Conserved strings in five Pauli strings on four qubits

Each site has a spin ½ with Pauli matrices X, Y, Z, and a string is a product of these. Find the lowest eigenvalue E₀, and the next, of
  (a) H = −3X₂ + 3X₃ − 4Z₁X₃ − 2Z₃X₄ + 3Z₃Y₄
  (b) H = −2X₂ − X₃ + Z₁X₃ − 2Z₃X₄ − 2Z₃Y₄
  (c) H = −3X₂ − 3X₃ − Z₁X₃ + 3Z₃X₄ − 3Z₃Y₄

Lower bounds are rounded down. Percentages come from the rounded numbers as printed.

(a) A sum Σ aP of mutually anticommuting strings squares to Σ a², so it is at least −√(Σ a²). Splitting the terms into such groups,
  −4Z₁X₃ − 2Z₃X₄ + 3Z₃Y₄ ≥ −√(16 + 4 + 9) = −√29
  −3X₂ + 3X₃ ≥ −6 (term by term)
and E₀ ≥ −6 − √29 ≥ −11.3852.

The independent strings q₁ = Z₁ and q₂ = X₂ commute with each other and with every term, so each can be set to ±1. Since Z₁X₃ = q₁·X₃, X₂ = q₂,
  H = −3q₂ + (3 − 4q₁)X₃ − 2Z₃X₄ + 3Z₃Y₄.
Here X₃, Z₃X₄ and Z₃Y₄ anticommute. In a sector their sum is traceless, and gives a square root with either sign.

Each row is a sector. Its lowest level is the constant, if any, minus the length of each vector of coefficients.
q₁ q₂ | constant | coefficients of X₃, Z₃X₄, Z₃Y₄ | lowest level
+ + | −3 | (−1, −2, 3) | −3 − √14 ≈ −6.742
+ − | 3 | (−1, −2, 3) | 3 − √14 ≈ −0.742
− + | −3 | (7, −2, 3) | −3 − √62 ≈ −10.874
− − | 3 | (7, −2, 3) | 3 − √62 ≈ −4.874

Each choice of the q's and of the roots' signs holds two states. So E₀ = −3 − √62 ≈ −10.8740, with two states. The next level is −3 − √14, and the gap is −√14 + √62 ≈ 4.1324. The first bound was 4.7% too low.

(b) Grouping the terms,
  Z₁X₃ − 2Z₃X₄ − 2Z₃Y₄ ≥ −√(1 + 4 + 4) = −3
  −2X₂ − X₃ ≥ −3 (term by term)
and E₀ ≥ −6.

As before,
  H = −2q₂ + (−1 + q₁)X₃ − 2Z₃X₄ − 2Z₃Y₄.

q₁ q₂ | constant | coefficients of X₃, Z₃X₄, Z₃Y₄ | lowest level
+ + | −2 | (0, −2, −2) | −2 − 2√2 ≈ −4.828
+ − | 2 | (0, −2, −2) | 2 − 2√2 ≈ −0.828
− + | −2 | (−2, −2, −2) | −2 − 2√3 ≈ −5.464
− − | 2 | (−2, −2, −2) | 2 − 2√3 ≈ −1.464

Each choice of the q's and of the roots' signs holds two states. So E₀ = −2 − 2√3 ≈ −5.4641, with two states. The next level is −2 − 2√2, and the gap is −2√2 + 2√3 ≈ 0.6357. The first bound was 9.8% too low.

(c) Grouping the terms,
  −3X₃ + 3Z₃X₄ − 3Z₃Y₄ ≥ −√(9 + 9 + 9) = −3√3
  −3X₂ − Z₁X₃ ≥ −4 (term by term)
and E₀ ≥ −4 − 3√3 ≥ −9.1962.

As before,
  H = −3q₂ + (−3 − q₁)X₃ + 3Z₃X₄ − 3Z₃Y₄.

q₁ q₂ | constant | coefficients of X₃, Z₃X₄, Z₃Y₄ | lowest level
+ + | −3 | (−4, 3, −3) | −3 − √34 ≈ −8.831
+ − | 3 | (−4, 3, −3) | 3 − √34 ≈ −2.831
− + | −3 | (−2, 3, −3) | −3 − √22 ≈ −7.690
− − | 3 | (−2, 3, −3) | 3 − √22 ≈ −1.690

Each choice of the q's and of the roots' signs holds two states. So E₀ = −3 − √34 ≈ −8.8310, with two states. The next level is −3 − √22, and the gap is −√22 + √34 ≈ 1.1405. The first bound was 4.1% too low.